Frustration among twelve commuting Pauli strings on five qubits

Each site has a spin ½ with Pauli matrices X, Y, Z, and a string is a product of these. Using the relations among its commuting terms, find the lowest eigenvalue E₀ of
  (a) H = −2Z₁Y₂Z₃ − 5Y₁X₂Z₄ − 5X₁Z₂Z₅ + 2X₂Y₃X₅ − 3Z₃Z₄Z₅ + 4Z₁X₂Y₃X₄ − 5Y₁Y₂X₃Y₄ + 2X₁X₂Y₄X₅ − 3Y₁Z₂X₄Y₅ − 3Y₁Y₃Z₄X₅ + 5X₁X₃X₄Z₅ − 2Y₂Z₃X₄X₅
  (b) H = −Z₁Z₂X₃ − 3Y₁Y₂Y₄ − 2X₁X₂Z₅ − 3X₁Y₃X₄ + 2Y₂Y₃X₅ + 3Z₂X₄Y₅ − 3X₃Y₄Z₅ + 2Y₁Y₂X₃Z₅ − 2X₁Z₂Y₃Y₅ − 2Z₁Z₂Y₄Z₅ − 3X₁Y₂X₄X₅ + X₂Y₃X₄Z₅
  (c) H = −5Y₁Y₂X₄ + 2Z₁X₂Z₅ + 2Z₁Y₃Y₄ + 4Y₁X₃Y₅ − 4Y₂Y₃X₅ − 4Z₃X₄Z₅ − 2Z₁Z₂Y₃Y₅ + 5X₁X₂X₃X₅ + 3Y₁Y₂Z₃Z₅ − 3Y₁X₂Z₄Y₅ + 4Z₂Z₃Z₄X₅ − 5X₂Y₃Y₄Z₅

(a) Give each string the sign that H favours: g₁ = Z₁Y₂Z₃, g₂ = Y₁X₂Z₄, g₃ = X₁Z₂Z₅, g₄ = −X₂Y₃X₅, g₅ = Z₃Z₄Z₅, g₆ = −Z₁X₂Y₃X₄, g₇ = Y₁Y₂X₃Y₄, g₈ = −X₁X₂Y₄X₅, g₉ = Y₁Z₂X₄Y₅, g₁₀ = Y₁Y₃Z₄X₅, g₁₁ = −X₁X₃X₄Z₅, g₁₂ = Y₂Z₃X₄X₅. With the projectors uₖ = (1 − gₖ)/2,
  H = −41 + 4u₁ + 10u₂ + 10u₃ + 4u₄ + 6u₅ + 8u₆ + 10u₇ + 4u₈ + 6u₉ + 6u₁₀ + 10u₁₁ + 4u₁₂.

Where a product is −1, at least one factor is −1. Among the frustrated products are
  g₂g₄g₁₀ = (−Y₁Y₃Z₄X₅)(Y₁Y₃Z₄X₅) = −1, so u₂ + u₄ + u₁₀ ≥ 1
  g₆g₈g₁₀ = (−Y₁Y₃Z₄X₅)(Y₁Y₃Z₄X₅) = −1, so u₆ + u₈ + u₁₀ ≥ 1
  g₇g₁₀g₁₂ = (−Y₂Z₃X₄X₅)(Y₂Z₃X₄X₅) = −1, so u₇ + u₁₀ + u₁₂ ≥ 1
  g₁g₃g₆g₁₁ = (−Y₁X₂Z₃Z₅)(−Z₁X₂Y₃X₄)(−X₁X₃X₄Z₅) = (X₁X₃X₄Z₅)(−X₁X₃X₄Z₅) = −1, so u₁ + u₃ + u₆ + u₁₁ ≥ 1
  g₂g₃g₇g₁₁ = (−Z₁Y₂Z₄Z₅)(Y₁Y₂X₃Y₄)(−X₁X₃X₄Z₅) = (X₁X₃X₄Z₅)(−X₁X₃X₄Z₅) = −1, so u₂ + u₃ + u₇ + u₁₁ ≥ 1
  g₂g₅g₉g₁₂ = (Y₁X₂Z₃Z₅)(Y₁Z₂X₄Y₅)(Y₂Z₃X₄X₅) = (−Y₂Z₃X₄X₅)(Y₂Z₃X₄X₅) = −1, so u₂ + u₅ + u₉ + u₁₂ ≥ 1
  g₄g₅g₇g₉ = (−X₂X₃Z₄Y₅)(Y₁Y₂X₃Y₄)(Y₁Z₂X₄Y₅) = (−Y₁Z₂X₄Y₅)(Y₁Z₂X₄Y₅) = −1, so u₄ + u₅ + u₇ + u₉ ≥ 1
With weights 1, 4, 1, 4, 6, 3 and 3 they add up to 4u₁ + 10u₂ + 10u₃ + 4u₄ + 6u₅ + 8u₆ + 10u₇ + 4u₈ + 6u₉ + 6u₁₀ + 10u₁₁ + 4u₁₂ ≥ 22. No coefficient exceeds H's, so E₀ ≥ −41 + 22 = −19.

The strings g₁, g₂, g₃, g₄ and g₆ are independent, so some state has g₁ = g₂ = g₃ = g₄ = g₆ = 1. In it
  g₅ = −g₁g₂g₃ = −1
  g₇ = g₁g₂g₆ = 1
  g₈ = g₂g₄g₆ = 1
  g₉ = g₃g₄g₆ = 1
  g₁₀ = −g₂g₄ = −1
  g₁₁ = −g₁g₃g₆ = −1
  g₁₂ = g₁g₄g₆ = 1
It pays for g₅, g₁₀ and g₁₁, and has energy −41 + 6 + 6 + 10 = −19. The bounds meet, so E₀ = −19.

(b) Let g₁ = Z₁Z₂X₃, g₂ = Y₁Y₂Y₄, g₃ = X₁X₂Z₅, g₄ = X₁Y₃X₄, g₅ = −Y₂Y₃X₅, g₆ = −Z₂X₄Y₅, g₇ = X₃Y₄Z₅, g₈ = −Y₁Y₂X₃Z₅, g₉ = X₁Z₂Y₃Y₅, g₁₀ = Z₁Z₂Y₄Z₅, g₁₁ = X₁Y₂X₄X₅, g₁₂ = −X₂Y₃X₄Z₅. Then
  H = −27 + 2u₁ + 6u₂ + 4u₃ + 6u₄ + 4u₅ + 6u₆ + 6u₇ + 4u₈ + 4u₉ + 4u₁₀ + 6u₁₁ + 2u₁₂.

Among the frustrated products are
  g₂g₃g₁₀ = (−Z₁Z₂Y₄Z₅)(Z₁Z₂Y₄Z₅) = −1, so u₂ + u₃ + u₁₀ ≥ 1
  g₂g₇g₈ = (Y₁Y₂X₃Z₅)(−Y₁Y₂X₃Z₅) = −1, so u₂ + u₇ + u₈ ≥ 1
  g₃g₄g₁₂ = (X₂Y₃X₄Z₅)(−X₂Y₃X₄Z₅) = −1, so u₃ + u₄ + u₁₂ ≥ 1
  g₄g₆g₉ = (−X₁Z₂Y₃Y₅)(X₁Z₂Y₃Y₅) = −1, so u₄ + u₆ + u₉ ≥ 1
With weights 2, 4, 2 and 4 they add up to 6u₂ + 4u₃ + 6u₄ + 4u₆ + 4u₇ + 4u₈ + 4u₉ + 2u₁₀ + 2u₁₂ ≥ 12, so E₀ ≥ −27 + 12 = −15.

The strings g₁, g₂, g₃, g₄ and g₅ are independent, so some state has g₁ = g₃ = g₅ = 1, g₂ = g₄ = −1. In it
  g₆ = −g₃g₄g₅ = 1
  g₇ = −g₁g₂g₃ = 1
  g₈ = g₁g₃ = 1
  g₉ = g₃g₅ = 1
  g₁₀ = −g₂g₃ = 1
  g₁₁ = −g₄g₅ = 1
  g₁₂ = −g₃g₄ = 1
It pays for g₂ and g₄, and has energy −27 + 6 + 6 = −15. The bounds meet, so E₀ = −15.

(c) Let g₁ = Y₁Y₂X₄, g₂ = −Z₁X₂Z₅, g₃ = −Z₁Y₃Y₄, g₄ = −Y₁X₃Y₅, g₅ = Y₂Y₃X₅, g₆ = Z₃X₄Z₅, g₇ = Z₁Z₂Y₃Y₅, g₈ = −X₁X₂X₃X₅, g₉ = −Y₁Y₂Z₃Z₅, g₁₀ = Y₁X₂Z₄Y₅, g₁₁ = −Z₂Z₃Z₄X₅, g₁₂ = X₂Y₃Y₄Z₅. Then
  H = −43 + 10u₁ + 4u₂ + 4u₃ + 8u₄ + 8u₅ + 8u₆ + 4u₇ + 10u₈ + 6u₉ + 6u₁₀ + 8u₁₁ + 10u₁₂.

Among the frustrated products are
  g₁g₆g₉ = (Y₁Y₂Z₃Z₅)(−Y₁Y₂Z₃Z₅) = −1, so u₁ + u₆ + u₉ ≥ 1
  g₁g₃g₈g₁₁ = (X₁Y₂Y₃Z₄)(−X₁X₂X₃X₅)(−Z₂Z₃Z₄X₅) = (Z₂Z₃Z₄X₅)(−Z₂Z₃Z₄X₅) = −1, so u₁ + u₃ + u₈ + u₁₁ ≥ 1
  g₁g₄g₅g₆ = (−Y₂X₃X₄Y₅)(Y₂Y₃X₅)(Z₃X₄Z₅) = (−Z₃X₄Z₅)(Z₃X₄Z₅) = −1, so u₁ + u₄ + u₅ + u₆ ≥ 1
  g₄g₅g₁₀g₁₁ = (−Y₁Y₂Z₃Z₅)(Y₁X₂Z₄Y₅)(−Z₂Z₃Z₄X₅) = (Z₂Z₃Z₄X₅)(−Z₂Z₃Z₄X₅) = −1, so u₄ + u₅ + u₁₀ + u₁₁ ≥ 1
With weights 6, 2, 2 and 6 they add up to 10u₁ + 2u₃ + 8u₄ + 8u₅ + 8u₆ + 2u₈ + 6u₉ + 6u₁₀ + 8u₁₁ ≥ 16, so E₀ ≥ −43 + 16 = −27.

The strings g₁, g₂, g₃, g₄ and g₅ are independent, so some state has g₁ = g₂ = g₃ = g₄ = g₅ = 1. In it
  g₆ = −g₁g₄g₅ = −1
  g₇ = g₂g₅ = 1
  g₈ = g₂g₄ = 1
  g₉ = g₄g₅ = 1
  g₁₀ = g₁g₂g₃g₅ = 1
  g₁₁ = −g₁g₂g₃g₄ = −1
  g₁₂ = g₂g₃ = 1
It pays for g₆ and g₁₁, and has energy −43 + 8 + 8 = −27. The bounds meet, so E₀ = −27.